Hydrogen in a spherical cavity with a Neumann wall: Temple and Lehmann bounds

In atomic units, H = −½∇² − 1/r acts in the 3D continuum region r < 4, with ∂ψ/∂r = 0 at r = 4. Enclose E, the lowest level with ℓ = 0. Levels are counted within that sector.

Bounds, including intermediate ones, are rounded outwards (lower ones down, upper ones up). Gaps and percentages come from the printed numbers.

If E < ρ ≤ E₂, the second level, then (H − E)(H − ρ) ≥ 0. That gives Temple's E ≥ ⟨H⟩ − variance/(ρ − ⟨H⟩) whenever ⟨H⟩ < ρ. A polynomial with one node whose local energy Hψ/ψ is proved to exceed −0.126 shows that E₂ does too. Rounding down, take ρ = −0.13.

Put r = 4x and write the radial function as f(x). On 0 < x < 1,
  Hf = [−x f″ − 2f′ − 8f]/(32x).
The measure is x² dx, and f needs f′(1) = 0. The first four basis functions are
  f₁ = 1,  Hf₁ = −(1/4)/x
  f₂ = 2x − x²,  Hf₂ = −(1/8)/x − 5/16 + (1/4)x
  f₃ = 3x² − 2x³,  Hf₃ = −9/16 + ½x²
  f₄ = 4x³ − 3x⁴,  Hf₄ = −(3/2)x + (7/8)x² + (3/4)x³
i, j | ⟨fᵢ, fⱼ⟩ | ⟨fᵢ, Hfⱼ⟩ | ⟨Hfᵢ, Hfⱼ⟩
1, 1 | 1/3 | −1/8 | 1/16
1, 2 | 3/10 | −5/48 | 19/384
2, 2 | 29/105 | −7/80 | 51/1280
1, 3 | 4/15 | −7/80 | 5/128
2, 3 | 1/4 | −247/3360 | 25/768
3, 3 | 29/126 | −17/280 | 257/8960
1, 4 | 5/21 | −3/40 | 21/640
2, 4 | 19/84 | −211/3360 | 151/5376
3, 4 | 19/90 | −17/336 | 17/640
4, 4 | 97/495 | −17/420 | 121/4480

Alone, f₁ has ⟨H⟩ = −3/8 ≈ −0.3750 and variance 0.04688. Subtracting 0.04688/0.245 ≈ 0.1913 gives E ≥ −0.567.
The 2×2 secular equation 832ε² + 480ε + 35 = 0 has roots −0.49129 and −0.085624 (rounded up), so E ≤ −0.49129. Lehmann's vector, which maximizes the Temple bound, is near
  f = f₂ = 2x − x²,
  Hf = −(1/8)/x − 5/16 + (1/4)x,
with ⟨H⟩ = −147/464 ≈ −0.317 and variance 0.04389. Subtracting 0.04389/0.187 ≈ 0.235 gives E ≥ −0.552.
The 3×3 secular equation 5632ε³ − 2112ε² − 3352ε − 369 = 0 has roots −0.52320, −0.12266 and 1.0209 (rounded up), so E ≤ −0.52320. Lehmann's vector is near
  f = 3f₁ − 7f₂ + 2f₃ = 3 − 14x + 13x² − 4x³,
  Hf = (1/8)/x + 17/16 − (7/4)x + x²,
with ⟨H⟩ = −1371/5312 ≈ −0.258 and variance 0.03656. Subtracting 0.03656/0.128 ≈ 0.286 gives E ≥ −0.544.
The 4×4 secular equation 90112ε⁴ − 304128ε³ + 44736ε² + 156576ε + 18249 = 0 has roots −0.52891, −0.12493, 1.0178 and 3.0111 (rounded up), so E ≤ −0.52891. Lehmann's vector is near
  f = 7f₁ − 12f₂ + 11f₃ − 4f₄ = 7 − 24x + 45x² − 38x³ + 12x⁴,
  Hf = −(1/4)/x − 39/16 + 3x + 2x² − 3x³,
with ⟨H⟩ = −18381/43220 ≈ −0.4253 and variance 0.03309. Subtracting 0.03309/0.2953 ≈ 0.1121 gives E ≥ −0.538.

More polynomials close the gap, which is given relative to Δ = E₂ − E ≈ 0.404:
functions | Ritz upper | Temple with Ritz's vector | Lehmann lower | gap/Δ | seconds
1 | −0.37 | −0.57 | −0.57 | 0.50 | 0.001
2 | −0.491 | −0.747 | −0.552 | 0.15 | 0.002
3 | −0.523 | −0.629 | −0.544 | 0.052 | 0.003
4 | −0.5289 | −0.5428 | −0.5373 | 0.021 | 0.004
6 | −0.529301 | −0.529348 | −0.529327 | 6.4e-5 | 0.007
8 | −0.529302460 | −0.529302493 | −0.529302476 | 4.0e-8 | 0.01

At ρ = −0.13, raising the lower bound from −0.5373 to −0.529302476 closes 95.2% of the 4-function gap.

Local-energy bounds on the lowest level at four values of ℓ:
ℓ | lower | upper
0 | −0.52931 | −0.52930
1 | −0.20484 | −0.20483
2 | 0.03533 | 0.03534
3 | 0.33526 | 0.33527
So E lies below every level of ℓ = 1, 2 and 3.